12 repelling beads joined by 11 springs into a tree

Classical beads a to l move in a plane. Each of the springs ab, bc, cd, cl, de, ef, eg, eh, ei, ej, ek has the energy r²/2, and each of the 66 pairs of beads adds 1/r³, r being their distance. Springs can cross. Enclose the lowest energy E₀.

Bounds are rounded outwards (lower ones down, upper ones up), the best c down, and energies in other dimensions up. Unless stated otherwise, gaps come from the printed bounds, and shares of the gap are rounded so that they add up.

For any w > 0, 1/r³ ≥ m(w) − wr²/2 with m = (5/2)(w/3)^(3/5), and equality at w = 3/r⁵. Giving each pair a weight w leaves Σ m(w) plus a quadratic form in the positions, with the matrix Ω = L − L(w), where L is the springs' graph Laplacian and L(w) that of the weights. So Ω ⪰ 0 proves E₀ ≥ Σ m(w).

Equal weights. The degrees are 1, 2, 3, 2, 7, 1, 1, 1, 1, 1, 1, 1, and det(λ − L) = λ(λ − 1)⁵(λ⁶ − 17λ⁵ + 99λ⁴ − 249λ³ + 275λ² − 115λ + 12). Its lowest nonzero root, 0.1531, must cover the eigenvalue 12w of L(w), so w = 0.01275 (rounded down) and E₀ ≥ 6.23.

Paths. There are 11, 26, 10, 13, 6 pairs at graph distances D = 1, 2, 3, 4, 5. Try w = c/D⁵. By Cauchy–Schwarz a pair's r² is at most D times the sum of r² along a shortest path, so it loads each spring there by c/D⁴, shared equally among such paths. The loads, divided by c, are
de: 1 + 7/16 + 8/81 + 13/256 + 6/625 = 1.5966
ef eg eh ei ej ek: 1 + 6/16 + 1/81 + 2/256 + 1/625 = 1.3968
cd: 1 + 3/16 + 9/81 + 13/256 + 6/625 = 1.359
bc: 1 + 3/16 + 3/81 + 7/256 + 6/625 = 1.2615
cl: 1 + 2/16 + 2/81 + 6/256 = 1.1731
ab: 1 + 1/16 + 2/81 + 1/256 + 6/625 = 1.1007
Loads up to 1 keep Ω ⪰ 0, so c ≈ 0.6263. The unrounded c gives m ≈ 0.9767, 0.1221, 0.0362, 0.0153, 0.0078 and E₀ ≥ 14.52. Testing Ω directly allows c = 0.7466, for 16.13.

Free weights. E is convex in the Gram matrix of the beads, so its minimum in 11 dimensions is easy to find, and its unrounded distances give the best w, here rounded down.
pairs | D | r | w | m | r in 2D
ab | 1 | 1.273 | 0.898 | 1.2124 | 1.27
bc | 1 | 1.330 | 0.721 | 1.0627 | 1.33
cd | 1 | 1.364 | 0.635 | 0.9848 | 1.38
cl | 1 | 1.306 | 0.79 | 1.1226 | 1.31
de | 1 | 1.487 | 0.413 | 0.7607 | 1.78
ef eg eh ei ej ek | 1 | 1.411 | 0.536 | 0.8895 | 1.42–1.59
ac | 2 | 2.601 | 0.0252 | 0.1421 | 2.60
bd | 2 | 2.443 | 0.0344 | 0.1712 | 2.47
bl | 2 | 2.152 | 0.065 | 0.2509 | 2.12
ce | 2 | 2.851 | 0.0159 | 0.1078 | 3.16
df dg dh di dj dk | 2 | 2.247 | 0.0523 | 0.2202 | 1.41–3.24
dl | 2 | 2.316 | 0.045 | 0.2012 | 2.35
fg fh fi fj fk gh gi gj gk hi hj hk ij ik jk | 2 | 2.141 | 0.0666 | 0.2545 | 1.34–3.10
ad | 3 | 3.660 | 0.00456 | 0.0509 | 3.70
al | 3 | 3.240 | 0.00839 | 0.0734 | 3.19
be | 3 | 3.854 | 0.00352 | 0.0436 | 4.17
cf cg ch ci cj ck | 3 | 3.427 | 0.00634 | 0.0621 | 2.51–4.60
el | 3 | 3.676 | 0.00446 | 0.0503 | 4.01
ae | 4 | 4.998 | 0.000961 | 0.0200 | 5.32
bf bg bh bi bj bk | 4 | 4.356 | 0.00191 | 0.0302 | 3.16–5.68
fl gl hl il jl kl | 4 | 4.183 | 0.00234 | 0.0341 | 2.94–5.53
af ag ah ai aj ak | 5 | 5.443 | 0.000628 | 0.0155 | 4.15–6.85
Ω has the diagonal 0.059, 0.267, 0.775, 0.554, 3.346, 0.067, 0.067, 0.067, 0.067, 0.067, 0.067, 0.073, and exact elimination finds only the positive pivots 0.06, 0.09, 0.152, 0.1, 0.408, 0.0007, 0.0007, 0.0007, 0.0006, 0.0005, 0.0002. So E₀ ≥ 17.58. Weights of 14 digits (0.02 s) give 17.59, and with the best of 150 descents in 2D,
17.59 ≤ E₀ ≤ 20.02.

Relative to the upper bound, the gap is 69% with equal weights, 27% with paths, 19% with the best c and 12% with free weights. The relaxed optimum spans 7 dimensions (numerically), with Σx² = 42.0, 4.51, 2.29, 2.29, 2.29, 2.29, 2.29 along its principal axes. The trial has Σx² = 54.3, 12.5. Of the gap, from unrounded values, 0.3% is the quadratic form Ω, and the tangents lose 99.7%, led by the rows of fg (62.0%), df (23.9%) and ef (4.6%). The best energies found in 1D (35.96) and in 3D (18.16) obey the same bound.